Making a bootstrap see the offset charge of a loop of three Josephson junctions

Superconducting islands 1 and 2 and the ground, 0, are joined by the junctions 1–0 (area 0.5), 1–2 (area 0.5) and 2–0. A junction of the default area, 1, has capacitance C and Josephson energy 0.5, in units of e²/2C. A further capacitance C joins 1–2. H = 4(n − g)ᵀc⁻¹(n − g) + V, where c is the capacitance matrix in units of C, nⱼ = −i ∂/∂φⱼ counts Cooper pairs, with no cut-off, the offset charges are g = (0.3, 0), and
  V = −0.25 cos φ₁ − 0.5 cos φ₂ − 0.25 cos(φ₁ − φ₂).
Bound the ground energy E₀.

Bounds, including those on the charging energy, ε and the shift, are rounded outwards (lower ones down, upper ones up). Gaps and percentages come from the printed numbers.

Here c = [2, −1.5; −1.5, 2.5], so the charging energy at g = 0 is (40n₁² + 48n₁n₂ + 32n₂²)/11. With the offsets it is (200n₁² + 240n₁n₂ + 160n₂² − 120n₁ − 72n₂ + 18)/55. With uⱼ = exp(iφⱼ), n − g has the same commutators as n, so squares alone can't prove more than the ground energy at g = 0. But charges are integers, which makes each of these products P nonnegative:
  n₁(n₁ − 1), n₂(n₂ − 1), (n₁ + n₂)(n₁ + n₂ − 1), (n₁ − n₂)(n₁ − n₂ − 1)

Subtracting
  0.8n₁(n₁ − 1) + 1.1(n₁ + n₂)(n₁ + n₂ − 1)
leaves the charging energy (191n₁² + 238n₁n₂ + 199n₂² − 31n₁ − 23n₂ + 36)/110, which is at least 0.3155 for all real n. Its offset can only raise the energy, so E₀ ≥ 0.3155 + min ε, where ε is the local energy of any exp F under (191n₁² + 238n₁n₂ + 199n₂²)/110 + V. Take
  F = 0.14 cos φ₁ + 0.23 cos φ₂ + 0.19 cos(φ₁ − φ₂)
  ∂₁F = −0.14 sin φ₁ − 0.19 sin(φ₁ − φ₂)
  ∂₂F = −0.23 sin φ₂ + 0.19 sin(φ₁ − φ₂)
  ε = (−197579 − 85120 cos φ₁ − 222904 cos φ₂ + 37436 cos 2φ₁ + 76636 cos(φ₁ + φ₂) − 49036 cos(φ₁ − φ₂) + 105271 cos 2φ₂ + 38304 cos(2φ₁ − φ₂) + 69920 cos(φ₁ − 2φ₂) + 54872 cos(2φ₁ − 2φ₂))/2200000
A sum of squares proves ε ≥ −0.23, so E₀ ≥ 0.0855. On the charge states (0, −1), (0, 0), (0, 1), (1, −1), (1, 0),
  H = [50/11, −0.25, 0, −0.125, 0; −0.25, 18/55, −0.25, −0.125, −0.125; 0, −0.25, 106/55, 0, −0.125; −0.125, −0.125, 0, 18/11, −0.25; 0, −0.125, −0.125, −0.25, 98/55],
and the vector (0.06, 1, 0.16, 0.12, 0.11) gives E₀ ≤ 0.245.

Level L imposes ⟨O†O⟩ ≥ 0 on products of up to L of V's exponentials, or up to L − 1 and one charge, and ⟨O†PO⟩ ≥ 0 on products of up to L − 1. The duals are checked exactly. The gap is the distance to the best upper bound, relative to the shift E₀(g) − E₀(0) ≈ 0.305.

L | free moments | lower bound without P | with P | gap | seconds
1 | 20 | −0.14 | 0.09 | 0.47 | 0.04
2 | 98 | −0.0717 | 0.2318 | 0.0053 | 0.4
3 | 248 | −0.0711357 | 0.2334144 | 1.2×10⁻⁵ | 9

A trial state with all |nⱼ| ≤ 15 gives E₀ ≤ 0.2334181. At g = 0, the last bound without P and a similar trial state put E₀(0) in [−0.0711357, −0.0711334], so the shift lies in [0.3045478, 0.3045538]. At level 2 the heaviest term with P is about 1.3 O†PO, with P = (n₁ + n₂)(n₁ + n₂ − 1) and O ≈ 1 − 0.1u₂⁻¹, rounded to tenths and without any smaller terms.

kept at level 2 (selected cases) | lower bound | part of the full gain
no P | −0.0717 | 0%
only ⟨P⟩ ≥ 0 | 0.1898 | 86.2%
only single islands' P | 0.1705 | 79.8%
only P = n₁(n₁ − 1) | 0.0979 | 55.9%
only P = n₂(n₂ − 1) | −0.0717 | 0%
only P = (n₁ + n₂)(n₁ + n₂ − 1) | 0.1452 | 71.5%
everything | 0.2318 | 100%

The last optimum without P has ⟨n⟩ = g, and its least ⟨P⟩ is ⟨n₁(n₁ − 1)⟩ = −0.20, which no integer charge allows.

As the first offset varies:

g₁ | E₀, from level 2 and a trial state
0 | [−0.07165, −0.07113]
0.1 | [−0.03741, −0.03668]
0.2 | [0.0649, 0.0660]
0.4 | [0.4501, 0.4526]